A particle in a polyiamond of 31 triangles

·· ·· ·· ·· ▲A ▼B ·· ·· ·· ·· ··
▼C ▲D ▼E ▲F ▼G ▲H ▼I ▲J ▼K ·· ··
▲L ▼M ▲N ▼O ▲P ▼Q ▲R ▼S ▲T ▼U ▲V
·· ▲W ▼X ▲Y ▼Z ▲a ▼b ▲c ▼d ·· ··
·· ·· ·· ▼e ·· ·· ·· ·· ·· ·· ··

These equilateral triangles of side 1 are joined along their common edges. Bound the lowest eigenvalue λ₁ of the continuum −∇² with hard walls. Which corners limit the accuracy?

Bounds are rounded outwards (lower ones down, upper ones up), and the tabulated levels μ are rounded down. Gaps come from the printed bounds.

The area is 31√3/4, so Faber–Krahn gives λ₁ ≥ 1.353. Along the three lattice directions, chord lengths ℓ are at most (6, 4, 4) in N and Q; (5, 4, 4) in G and H; (4, 4, 4) in X and Y. Each chord costs at least π²/ℓ², |∇ψ|² is 2/3 of the three squared derivatives' sum, and no triangle, listed or not, has a smaller Σ1/ℓ² than the first, so λ₁ ≥ (2π²/3)(1/36 + 1/16 + 1/16) ≥ 1.005.

Crouzeix–Raviart functions are linear on each triangle and match only at edge midpoints. Their lowest level μ obeys μu = 16u − 4s, where s sums u over the other edges of an edge's two triangles. By Collatz–Wielandt, the largest s/u for any positive u on the 36 inner edges bounds μ from below:

edge | u | s | s/u ≤
AB | 11 | 39 | 3.546
AG | 39 | 11 + 64 + 65 = 140 | 3.590
CD | 18 | 28 + 35 = 63 | 3.500
DE | 28 | 18 + 35 + 47 = 100 | 3.572
DM | 35 | 18 + 28 + 25 + 55 = 126 | 3.600
EF | 47 | 28 + 64 + 78 = 170 | 3.618
FG | 64 | 39 + 47 + 78 + 65 = 229 | 3.579
FO | 78 | 47 + 64 + 79 + 92 = 282 | 3.616
GH | 65 | 39 + 64 + 49 + 80 = 232 | 3.570
HI | 49 | 65 + 80 + 32 = 177 | 3.613
HQ | 80 | 65 + 49 + 93 + 82 = 289 | 3.613
IJ | 32 | 49 + 22 + 44 = 115 | 3.594
JK | 22 | 32 + 44 = 76 | 3.455
JS | 44 | 32 + 22 + 63 + 41 = 158 | 3.591
LM | 25 | 35 + 55 = 90 | 3.600
MN | 55 | 35 + 25 + 79 + 60 = 199 | 3.619
NO | 79 | 78 + 55 + 60 + 92 = 285 | 3.608
NX | 60 | 55 + 79 + 31 + 51 = 216 | 3.600
OP | 92 | 78 + 79 + 93 + 82 = 332 | 3.609
PQ | 93 | 80 + 92 + 82 + 82 = 336 | 3.613
PZ | 82 | 92 + 93 + 60 + 51 = 296 | 3.610
QR | 82 | 80 + 93 + 63 + 60 = 296 | 3.610
RS | 63 | 44 + 82 + 60 + 41 = 227 | 3.604
Rb | 60 | 82 + 63 + 40 + 32 = 217 | 3.617
ST | 41 | 44 + 63 + 19 + 21 = 147 | 3.586
TU | 19 | 41 + 21 + 6 = 68 | 3.579
Td | 21 | 41 + 19 + 15 = 75 | 3.572
UV | 6 | 19 | 3.167
WX | 31 | 60 + 51 = 111 | 3.581
XY | 51 | 60 + 31 + 60 + 31 = 182 | 3.569
YZ | 60 | 82 + 51 + 31 + 51 = 215 | 3.584
Ye | 31 | 51 + 60 = 111 | 3.581
Za | 51 | 82 + 60 + 40 = 182 | 3.569
ab | 40 | 60 + 51 + 32 = 143 | 3.575
bc | 32 | 60 + 40 + 15 = 115 | 3.594
cd | 15 | 21 + 32 = 53 | 3.534

So μ ≥ 16 − 4×199/55 = 84/55, from MN. Liu's bound 1/λ₁ ≤ 1/μ + (0.1893h)² allows for what such functions miss on triangles of side h. With h = 1 it gives λ₁ ≥ 1.448. From above, take a continuous piecewise linear ψ with these values on the lattice with h = 1/2, where dots lie on the wall:

                     ·   ·   ·
                   ·   1   ·
 ·   ·   ·   ·   ·   4   ·   ·   ·   ·   ·
   ·   2   5   8  11  11   9   6   3   ·
     ·   5  11  15  18  17  14   8   ·   ·   ·
   ·   3   8  14  19  20  18  13   7   2   0   ·
 ·   ·   ·   9  15  17  17  14   9   4   ·   ·   ·
       ·   3   8  10  10   9   7   4   ·
     ·   ·   ·   3   ·   ·   ·   ·   ·
               ·   ·
                 ·

With Σψ² = 4903 and Σψψ′ = 12905 over neighbouring pairs, λ₁ ≤ 32(14709 − 12905)/(14709 + 12905) ≤ 2.091. On finer meshes, the same two methods give:

h | edges | μ | lower | upper | gap/upper | time
1/2 | 165 | 1.7978 | 1.769 | 2.081 | 15% | 10 ms
1/4 | 702 | 1.870 | 1.862 | 1.973 | 5.6% | 30 ms
1/8 | 2892 | 1.8983 | 1.896 | 1.938 | 2.2% | 60 ms
1/16 | 11736 | 1.909 | 1.908 | 1.925 | 0.88% | 0.7 s (also bounding λ₂ to λ₅)

The finest mesh also proves λ₂ ≥ ρ = 3.68. For a normalized trial state u of energy Λ < ρ and a field σ with div σ = −Λu, let η² = ∫|σ − ∇u|². Lehmann–Goerisch gives 1/λ₁ ≤ 1/Λ + ρη²/(Λ²(ρ − Λ)).

degree | triangles | η² | lower | upper Λ | gap/upper | time
2 | 124 | 0.0285 | 1.878 | 1.937 | 3.0% | 20 ms
4 | 124 | 0.0070 | 1.906 | 1.921 | 0.78% | 30 ms
2 | 276, graded | 0.0040 | 1.9116 | 1.9200 | 0.44% | 20 ms
4 | 428, graded | 3.34×10⁻⁵ | 1.916400 | 1.9164701 | 0.0037% | 80 ms

At a corner of angle θ, ψ grows as r to the power 180°/θ. With degree 4 and no grading, the small triangles that touch singular corners hold these shares of η²:

corner shared by | angle | exponent | share
ABGHI | 300° | 3/5 | 31.0%
LMNWX | 300° | 3/5 | 29.2%
JKSTU | 300° | 3/5 | 21.7%
AEFG | 240° | 3/4 | 6.6%
YZae | 240° | 3/4 | 6.3%
WXYe | 240° | 3/4 | 2.9%
CDLM | 240° | 3/4 | 1.4%
TUVd | 240° | 3/4 | 0.6%
the other three together | – | – | <0.1%

The rest of the mesh holds 0.3%.